A local energy with a node for a well between two plateaus

(a) A particle on the line has H = −d²/dx² + V with V = −2 tanh⁴x − (1/2) tanh³x + 8 tanh²x (ħ²/2m = 1). E₀ < E₁ < … are its levels. Bound the excited level E₁.
(b) As in (a), with V = −2 tanh⁴x − (1/2) tanh³x + 12 tanh²x.
(c) As in (a), with V = −2 tanh⁴x − (1/2) tanh³x + 36 tanh²x.

Bounds are rounded outwards (lower ones down, upper ones up). Gaps and percentages come from the rounded numbers as printed.

(a) Put t = tanh x ∈ (−1, 1), so that t′ = 1 − t² and V = −2t⁴ − t³/2 + 8t², which tends to 13/2 on the left and 11/2 on the right.

Let ξ = P exp(−∫W dx) have one node. States that vanish at ξ's node form a subspace of codimension one, on which Barta's argument works on each side, so E₁ ≥ inf U with U = Hξ/ξ = V + W′ − W² + (2WP′ − P″)/P. W is chosen to cancel the pole, and primes mean d/dx.

Take P = t − 1/8 and W = t − 1/4. Then
  2WP′ − P″ = −4t³ + t²/2 + 4t − 1/2 = (4 − 4t²)(t − 1/8)
  V + W′ − W² = −2t⁴ − t³/2 + 6t² + t/2 + 15/16
  U = −2t⁴ − t³/2 + 2t² + t/2 + 79/16
  U − 157/32 = −2t⁴ − t³/2 + 2t² + t/2 + 1/32 = 2(t + 1/8)²(t + 1)(1 − t) + t²/32 ≥ 0
so E₁ ≥ 157/32 > 4.90.

Upper bound. The eigenvalues of H on any two-dimensional subspace, its Ritz values, lie above E₀ and E₁ in turn. Take φ = e^(x/4) sech x and the orthogonal χ = (t − 1/4)φ. Matrix elements are taken as (g, Hh) = ∫(g′h′ + Vgh). Averaging over the normalized φ², (n + 2)⟨tⁿ⁺¹⟩ = n⟨tⁿ⁻¹⟩ + (1/2)⟨tⁿ⟩, so ⟨t⟩ = 1/4, ⟨t²⟩ = 3/8, ⟨t³⟩ = 11/64, ⟨t⁴⟩ = 31/128, ⟨t⁵⟩ = 69/512 and ⟨t⁶⟩ = 187/1024. Then
  (φ, Hφ) = ⟨−2t⁴ − t³/2 + 9t² − t/2 + 1/16⟩ = −31/64 − 11/128 + 27/8 − 1/8 + 1/16 = 351/128
  (φ, Hχ) = ⟨−2t⁵ + 81t³/8 − 3t² − 13t/16 + 15/64⟩ = −69/256 + 891/512 − 9/8 − 13/64 + 15/64 = 193/512
  (χ, Hχ) = ⟨−2t⁶ + t⁵/2 + 97t⁴/8 − 193t³/32 − 3t² + 15t/16 + 225/256⟩ = −187/512 + 69/1024 + 3007/1024 − 2123/2048 − 9/8 + 15/64 + 225/256 = 3257/2048
  ‖χ‖² = ⟨t² − t/2 + 1/16⟩ = 3/8 − 1/8 + 1/16 = 5/16
The Ritz values solve (E − 351/128)(E − 3257/640) = 37249/81920, so E₀ ≤ 1253/320 − √((751/640)² + 37249/81920) < 2.57 and E₁ ≤ 1253/320 + √((751/640)² + 37249/81920) < 5.27.

So 4.90 ≤ E₁ ≤ 5.27, a gap of 12% of the spacing E₁ − E₀ (3.03). Numerically (uncertified) E₁ ≈ 5.252. On the same scale the lower bound misses it by 12%, and the upper by 0.59%.

(b) Put t = tanh x ∈ (−1, 1), so that t′ = 1 − t² and V = −2t⁴ − t³/2 + 12t², which tends to 21/2 on the left and 19/2 on the right.

Take P = t − 1/24 and W = 5t/3 − 1/9. Then
  2WP′ − P″ = −16t³/3 + 2t²/9 + 16t/3 − 2/9 = (16/3 − 16t²/3)(t − 1/24)
  V + W′ − W² = −2t⁴ − t³/2 + 68t²/9 + 10t/27 + 134/81
  U = −2t⁴ − t³/2 + 20t²/9 + 10t/27 + 566/81
  U − 2675/384 = (t + 1/12)²[(1 − t)(2t + 13/6) + 7/72] + (5/864)(1 − t) ≥ 0
so E₁ ≥ 2675/384 > 6.966.

Upper bound. Take φ = (sech x)^(5/3) and the orthogonal χ = tφ. Averaging over the normalized φ², (n + 10/3)⟨tⁿ⁺¹⟩ = n⟨tⁿ⁻¹⟩, so ⟨t⟩ = 0, ⟨t²⟩ = 3/13, ⟨t³⟩ = 0, ⟨t⁴⟩ = 27/247, ⟨t⁵⟩ = 0 and ⟨t⁶⟩ = 81/1235. Then
  (φ, Hφ) = ⟨−2t⁴ − t³/2 + 133t²/9⟩ = −54/247 + 133/39 = 2365/741
  (φ, Hχ) = ⟨−2t⁵ − t⁴/2 + 148t³/9 − 5t/3⟩ = −27/494
  (χ, Hχ) = ⟨−2t⁶ − t⁵/2 + 172t⁴/9 − 16t²/3 + 1⟩ = −162/1235 + 516/247 − 16/13 + 1 = 2133/1235
  ‖χ‖² = ⟨t²⟩ = 3/13
The Ritz values solve (E − 2365/741)(E − 711/95) = 243/18772, so E₀ ≤ 19777/3705 − √((7952/3705)² + 243/18772) < 3.189 and E₁ ≤ 19777/3705 + √((7952/3705)² + 243/18772) < 7.488.

So 6.966 ≤ E₁ ≤ 7.488, a gap of 11% of the spacing E₁ − E₀ (4.57). Numerically (uncertified) E₁ ≈ 7.4663. On the same scale the lower bound misses it by 11%, and the upper by 0.47%.

(c) Put t = tanh x ∈ (−1, 1), so that t′ = 1 − t² and V = −2t⁴ − t³/2 + 36t², which tends to 69/2 on the left and 67/2 on the right.

Take P = t − 1/120 and W = 13t/3 − 2/45. Then
  2WP′ − P″ = −32t³/3 + 4t²/45 + 32t/3 − 4/45 = (32/3 − 32t²/3)(t − 1/120)
  V + W′ − W² = −2t⁴ − t³/2 + 116t²/9 + 52t/135 + 8771/2025
  U = −2t⁴ − t³/2 + 20t²/9 + 52t/135 + 30371/2025
  U − 749/50 = −2t⁴ − t³/2 + 20t²/9 + 52t/135 + 73/4050 = (t + 1/12)²[(1 − t)(2t + 13/6) + 47/576] + (1/64)(t + 67/180)² + 1/4050 ≥ 0
so E₁ ≥ 749/50 = 14.98.

Upper bound. Take φ = (sech x)^(9/2) and the orthogonal χ = tφ. Averaging over the normalized φ², (n + 9)⟨tⁿ⁺¹⟩ = n⟨tⁿ⁻¹⟩, so ⟨t⟩ = 0, ⟨t²⟩ = 1/10, ⟨t³⟩ = 0, ⟨t⁴⟩ = 1/40, ⟨t⁵⟩ = 0 and ⟨t⁶⟩ = 1/112. Then
  (φ, Hφ) = ⟨−2t⁴ − t³/2 + 225t²/4⟩ = −1/20 + 45/8 = 223/40
  (φ, Hχ) = ⟨−2t⁵ − t⁴/2 + 243t³/4 − 9t/2⟩ = −1/80
  (χ, Hχ) = ⟨−2t⁶ − t⁵/2 + 265t⁴/4 − 11t² + 1⟩ = −1/56 + 53/32 − 11/10 + 1 = 1723/1120
  ‖χ‖² = ⟨t²⟩ = 1/10
The Ritz values solve (E − 223/40)(E − 1723/112) = 1/640, so E₀ ≤ 11737/1120 − √((5493/1120)² + 1/640) < 5.5749 and E₁ ≤ 11737/1120 + √((5493/1120)² + 1/640) < 15.3841.

So 14.9800 ≤ E₁ ≤ 15.3841, a gap of 4.1% of the spacing E₁ − E₀ (9.90). Numerically (uncertified) E₁ ≈ 15.38069. On the same scale the lower bound misses it by 4.0%, and the upper by 0.034%.